Does a stack of three dielectric layers reflect at every angle up to 60°?

An infinite stack of period 1 has thicknesses d = 0.2, 0.4 and 0.4 and permittivities ε = 2.5, 5 and 10. Let ν be the period over the vacuum wavelength, and λ = (2πν)². Light that has angle θ in vacuum obeys −(p u′)′ = λ w u, with p = 1 and w = ε − sin²θ for TE waves, or p = 1/ε and w = 1 − sin²θ/ε for TM waves. The first gap runs from ν₁ to ν₂. Is any frequency in it for both polarizations and all θ ≤ 60°?

Bounds are rounded outwards (lower ones down, upper ones up). Percentages come from the printed numbers.

As θ grows w falls, so by min–max every edge rises, and only ν₂ at 0° and ν₁ at 60° matter. At 0° the two polarizations have the same bands, so start there with TE. The edges are the two lowest antiperiodic eigenvalues λⱼ = 1/xⱼ, and by Hadamard's theorem the period's transfer matrix has (2 + tr T)/4 = Π(1 − λxⱼ). A layer with r = d/p, m = wd and φ² = λrm multiplies (u, pu′) by [[cos φ, r sin φ/φ], [−λm sin φ/φ, cos φ]]. The running product T is a power series with exact rational coefficients, shown here cut short and rounded:

through layer | r | m | T₁₁ | T₁₂ | T₂₁ | T₂₂
1 | 0.2 | 0.5 | 1 − 0.05λ + 0.00041667λ² | 0.2 − 0.0033333λ | −0.5λ + 0.0083333λ² | 1 − 0.05λ + 0.00041667λ²
2 | 0.4 | 2 | 1 − 0.65λ + 0.077083λ² | 0.6 − 0.15667λ | −2.5λ + 0.575λ² | 1 − 0.85λ + 0.10708λ²
3 | 0.4 | 4 | 1 − 2.45λ + 1.2004λ² | 1 − 1.0833λ | −6.5λ + 6.2417λ² | 1 − 4.05λ + 2.1604λ²

The full, unrounded product has
(2 + tr T)/4 ≈ 1 − 1.625 λ + 0.84020833 λ² − 0.17297847 λ³ + 0.019012858 λ⁴ − 0.0012977858 λ⁵ + …

The xⱼ are the Green's operator's eigenvalues, all positive, and Newton's identities give its traces sₙ = Σ xⱼⁿ:
s₁ = Σr Σm/4 = 1×6.5/4 = 1.625
s₂ ≈ 1.625 s₁ − 0.84020833 × 2 ≈ 0.96020834
s₃ ≈ 1.625 s₂ − 0.84020833 s₁ + 0.17297847 × 3 ≈ 0.71393543
s₄ ≈ 1.625 s₃ − 0.84020833 s₂ + 0.17297847 s₁ − 0.019012858 × 4 ≈ 0.55840861
s₅ ≈ 1.625 s₄ − 0.84020833 s₃ + 0.17297847 s₂ − 0.019012858 s₁ + 0.0012977858 × 5 ≈ 0.44924790

Since x₁ ≤ s₁, ν₁ ≥ 0.124 (Lyapunov, Krein). The ratio sₙ/sₙ₋₁ bounds x₁ from below, being a weighted mean of the xⱼ. Likewise the roots of (s₃ − xs₂)(s₅ − xs₄) = (s₄ − xs₃)² are Ritz values, and bound x₁ and x₂ from below. From these s₂ to s₅, x² − 1.234817x + 0.3365634 ≈ 0, so x₁ ≥ 0.82866 and x₂ ≥ 0.406. Each leaves less of s₅ for the other: x₁⁵ + x₂⁵ ≤ s₅, with x₂ ≤ x₁, gives x₁ ≤ 0.84789 and x₂ ≤ 0.567. The exact traces confirm all four. Without rounding, in terms of ν = 1/(2π√x), and ending at other traces, against a true gap of about 0.05360 (uncertified, from the roots of 2 + tr T):

last trace | ν₁ | ν₂ | share of the gap proved
1 | ≥ 0.124 | ≥ 0.176 | none
2 | [0.160, 0.208] | ≥ 0.191 | none
3 | [0.168, 0.185] | ≥ 0.194 | 16.8%
4 | [0.1711, 0.1790] | [0.199, 0.425] | 37.3%
5 | [0.1728, 0.1749] | [0.211, 0.250] | 67.4%
6 | [0.17346, 0.17369] | [0.2230, 0.2302] | 92.0%
7 | [0.173540, 0.173561] | [0.2264, 0.2276] | 98.6%
8 | [0.1735475, 0.1735494] | [0.22704, 0.22722] | 99.8%
9 | [0.1735481, 0.1735484] | [0.227131, 0.227158] | 99.97%

For TM at 60°:

through layer | r | m | T₁₁ | T₁₂ | T₂₁ | T₂₂
1 | 0.5 | 0.14 | 1 − 0.035λ + 0.00020417λ² | 0.5 − 0.0058333λ | −0.14λ + 0.0016333λ² | 1 − 0.035λ + 0.00020417λ²
2 | 2 | 0.34 | 1 − 0.655λ + 0.066371λ² | 2.5 − 0.4725λ | −0.48λ + 0.099667λ² | 1 − 0.545λ + 0.052621λ²
3 | 4 | 0.37 | 1 − 3.315λ + 1.5146λ² | 6.5 − 5.4892λ | −0.85λ + 0.78848λ² | 1 − 2.21λ + 0.95018λ²

The full, unrounded product has
(2 + tr T)/4 ≈ 1 − 1.38125 λ + 0.61619583 λ² − 0.10971752 λ³ + 0.010446054 λ⁴ − 0.00061811669 λ⁵ + …

s₁ = Σr Σm/4 = 6.5×0.85/4 = 1.38125
s₂ ≈ 1.38125 s₁ − 0.61619583 × 2 ≈ 0.67545990
s₃ ≈ 1.38125 s₂ − 0.61619583 s₁ + 0.10971752 × 3 ≈ 0.41101106
s₄ ≈ 1.38125 s₃ − 0.61619583 s₂ + 0.10971752 s₁ − 0.010446054 × 4 ≈ 0.26125656
s₅ ≈ 1.38125 s₄ − 0.61619583 s₃ + 0.10971752 s₂ − 0.010446054 s₁ + 0.00061811669 × 5 ≈ 0.17036908

From these s₂ to s₅, x² − 1.021213x + 0.2346153 ≈ 0, so x₁ ≥ 0.67217 and x₂ ≥ 0.349. Then x₁ ≤ 0.69759 and x₂ ≤ 0.506. The exact traces confirm all four. Without rounding, in terms of ν = 1/(2π√x), and ending at other traces, against a true gap of about 0.047998:

last trace | ν₁ | ν₂ | share of the gap proved
1 | ≥ 0.135 | ≥ 0.191 | none
2 | [0.175, 0.228] | ≥ 0.208 | none
3 | [0.184, 0.205] | ≥ 0.210 | 10.4%
4 | [0.188, 0.199] | [0.214, 0.491] | 31.3%
5 | [0.1905, 0.1942] | [0.223, 0.270] | 60.0%
6 | [0.19172, 0.19220] | [0.2354, 0.2437] | 90.0%
7 | [0.191896, 0.191941] | [0.2391, 0.2405] | 98.3%
8 | [0.1919127, 0.1919169] | [0.23980, 0.23999] | 99.8%
9 | [0.1919142, 0.1919147] | [0.239896, 0.239923] | 99.97%

So ν₁ at 60° lies in [0.1919142, 0.1919147] for TM, and nine traces likewise put it in [0.18186, 0.18187] for TE, against [0.227131, 0.227158] for ν₂ at 0°. Hence 0.1919147 < ν < 0.227131 is in the gap throughout, which is 66% of the gap proved at 0°.